An off-centre donor in a parabolic well and a perpendicular magnetic field

The confinement has ω_z = 0.5, and B = 1 lies along z. In effective atomic units and without spin, H = ½(p + A)² + 0.125(z − 0.5)² − 1/r, with A = (−½y, ½x, 0). Enclose E, the lowest level with L_z = m = 0, in the 3D continuum.

Bounds, including intermediate ones, are rounded outwards (lower ones down, upper ones up). Gaps and percentages come from the printed numbers.

In this sector H = H₀ − 1/r with H₀ = ½p² + 0.125ρ² + 0.125z² − 0.125z + 0.03125, where ρ² = x² + y². Its transverse frequency is 0.5. Its spectrum in the sector starts at E₀ = 0.5 + 0.5·0.5 = 0.75.

Dropping the harmonic terms leaves the Coulomb level n = 1, so E ≥ −1/2. By the diamagnetic inequality, 0.4(p + A)² − 1/r ≥ −0.5/0.8. The rest of H is at least 0.2118, so E ≥ −0.4132. Giving 0.39p² to the attraction puts its level n = 1 at −0.5/0.78. Then H₀ − 0.39p² starts at 0.75·√0.22 ≥ 0.3517. Together, E ≥ −0.2894. From above, the trial function e^(−λr) with nℓ = 1s has ⟨H⟩ = 0.5λ² − λ + 0.03125 + 0.375/λ², and λ = 1.3 gives E ≤ −0.2018.

To prove E ≥ ε, show that H − ε has no negative eigenvalue. For a share t of the kinetic energy, write H − ε = [t(p² + λ²)/2 − 1/r] + W. The bracket is diagonal in the Sturmians, which are Coulomb functions with the common exponent λ and ⟨1/r⟩ = 1. Its entries are tλn − 1, with n = radial nodes + ℓ + 1, so only the first few are negative. If W ≥ 0, then W ≥ WP(PWP)⁻¹PW for any projector P (Aronszajn), and with P on a few Sturmians that leaves a finite matrix. For one function φ, with w = ⟨s, Wφ⟩ on each Sturmian s, the determinant changes sign, so that one negative eigenvalue is lifted, if ⟨φ, Wφ⟩ + Σw²/(tλn − 1) < 0. Sturmians left out of a table have w = 0.

Take t = 0.621, λ = 1.5 and ε = −0.237. Then H₀ − 0.3105p² starts at 0.75·√0.379 ≥ 0.46172. That is at least ε + tλ²/2 = 0.461625, so W ≥ 0. For the single Sturmian φ with nℓ = 1s,
  Wφ = [0.5685/r − 0.85675 + 0.125ρ² + 0.125z² − 0.125z]φ.
The table has each operator's element between s and φ at λ = 1. By scaling, w is their sum with the weights −0.85675/1.5 ≈ −0.57117, 0.125/1.5³ ≈ 0.037037, 0.125/1.5³ ≈ 0.037037 and −0.125/1.5² ≈ −0.055556, plus 0.5685 for s = φ.
s (nℓ) | overlap | ρ² | z² | z | w | tλn − 1 | w²/(tλn − 1)
1s | 1 | 2 | 1 | 0 | 0.10844 | −0.0685 | −0.17167
2s | −√2/2 | −3√2 | −3√2/2 | 0 | 0.16818 | 0.863 | 0.032775
2p | 0 | 0 | 0 | √2 | −0.078568 | 0.863 | 0.0071529
3s | 0 | 2√3 | √3 | 0 | 0.19245 | 1.7945 | 0.020639
3p | 0 | 0 | 0 | −√2/2 | 0.039284 | 1.7945 | 8.60e-4
3d | 0 | −√6 | √6 | 0 | 0 | 1.7945 | 0
4s | 0 | −1 | −1/2 | 0 | −0.055556 | 2.726 | 0.0011322
4d | 0 | 1 | −1 | 0 | 0 | 2.726 | 0
The last column and ⟨φ, Wφ⟩ = 0.10844 add up to −6.7e-4 < 0. That lifts the bracket's only negative entry, so E ≥ −0.237.

A mixture φ = Σ c·s does better, at t = 0.61, λ = 1.5 and ε = −0.236. Then H₀ − 0.305p² starts at 0.75·√0.39 ≥ 0.46837. That covers ε + tλ²/2 = 0.45025. With ⟨X⟩ for ⟨s, Xφ⟩ at λ = 1.5,
  w = ⟨s, Wφ⟩ = 0.585·n·c − 0.85775⟨1⟩ + 0.125⟨ρ²⟩ + 0.125⟨z²⟩ − 0.125⟨z⟩.
s (nℓ) | c | ⟨1⟩ | ⟨ρ²⟩ | ⟨z²⟩ | ⟨z⟩ | w | tλn − 1 | w²/(tλn − 1)
1s | 20 | 14.276 | 13.340 | 6.6698 | 0.62854 | 1.877 | −0.085 | −41.45
2s | −2 | −11.278 | −27.632 | −13.816 | −1.3333 | 2.319 | 0.83 | 6.479
2p | 1 | 1.333 | 1.778 | 2.667 | 14.15 | −1.187 | 0.83 | 1.698
3s | −1 | −0.3670 | 18.51 | 9.255 | 1.089 | 1.894 | 1.745 | 2.056
3p | 0 | −0.6667 | −2.667 | −4.000 | −6.575 | 0.5604 | 1.745 | 0.18
3d | 0 | 0 | −15.46 | 15.46 | 1.540 | −0.1925 | 1.745 | 0.021
4s | 0 | 1.1547 | 2.4408 | 1.2204 | −0.31427 | −0.4935 | 2.66 | 0.092
4p | 0 | 0 | 1.6865 | 2.5298 | −2.0372 | 0.7817 | 2.66 | 0.23
4d | 0 | 0 | 3.256 | −3.256 | −0.6285 | 0.07856 | 2.66 | 0.0023
5s | 0 | 0 | −7.306 | −3.653 | 0 | −1.370 | 3.575 | 0.5250
5p | 0 | 0 | −0.3975 | −0.5963 | 1.217 | −0.2764 | 3.575 | 0.021
6s | 0 | 0 | 2.095 | 1.048 | 0 | 0.3929 | 4.49 | 0.034
Here Σ cw = 29.82 and the last column sums to −30.11. Their total is negative, so E ≥ −0.236.

Now P takes all Sturmians with n ≤ N. The upper bound is Rayleigh–Ritz's in the same shells, with its own λ, and both are checked in interval arithmetic.
N | functions | λ | t | lower | upper | gap/binding | seconds, given λ
1 | 1 | 1.5 | 0.621 | −0.2370 | −0.201 | 0.037 | 0.03
2 | 3 | 2 | 0.4064 | −0.2351 | −0.2278 | 0.0074 | 0.03
3 | 6 | 2.4 | 0.2993 | −0.23445 | −0.2325 | 0.0020 | 0.03
5 | 15 | 2.4 | 0.2992 | −0.233967 | −0.233870 | 9.9e-5 | 0.04
7 | 28 | 2.4 | 0.2992 | −0.2339534 | −0.2339486 | 4.9e-6 | 0.05
10 | 55 | 3 | 0.2 | −0.233951161 | −0.233951114 | 4.8e-8 | 0.03
The binding energy obeys 0.983951114 ≤ E₀ − E ≤ 0.983951161, and relative gaps use its lower end. The earlier lower bounds fall short of the best upper one by 27% (free atom), 18% (diamagnetic inequality), 5.6% (shared kinetic energy), 0.31% (one-function projection) and 0.21% (mixture). For a host like CdTe (mass 0.1, permittivity 10) the energy unit is 27.2 meV, so this level lies about 26.8 meV below E₀ at 23.5 T.

Perturbation theory from −1/2 adds 0.40625 at first order, and −129/256 (ℓ = 0) and −9/256 (ℓ = 1) at second order. Its total, −0.633, is below the best lower bound by 41% of the binding energy.

Keeping only the lowest angular momenta, at N = 5 and the same λ, with t searched afresh:
max ℓ | its weight in ψ at N = 10 (uncertified) | lower | upper
0 | 0.9910 | −0.2354 | −0.2254
1 | 0.0089 | −0.233969 | −0.23378
2 | 5.4e-5 | −0.233968 | −0.233870
3 | 2.7e-7 | −0.233967 | −0.233870

The best Ritz function's moments (uncertified), with the first trial's in brackets, are ⟨1/r⟩ ≈ 1.26 (1.30), ⟨ρ²⟩ ≈ 1.02 (1.18), ⟨z²⟩ ≈ 0.540 (0.592) and ⟨z⟩ ≈ 0.136 (0).

Other levels, bounded the same way:
sector | level | lower | upper | level − E ≥ | ≤
m = −1 | 1 | 0.18953 | 0.18954 | 0.42348 | 0.42350
m = −2 | 1 | 0.31518 | 0.31519 | 0.54913 | 0.54915
m = −3 | 1 | 0.38127 | 0.38128 | 0.61522 | 0.61524

Varying the offset, which leaves E₀ the same:
offset | binding at least | at most
0.05 | 1.00657 | 1.00658
0.3 | 0.99855 | 0.99857
0.5 | 0.98395 | 0.98396
0.65 | 0.96827 | 0.96829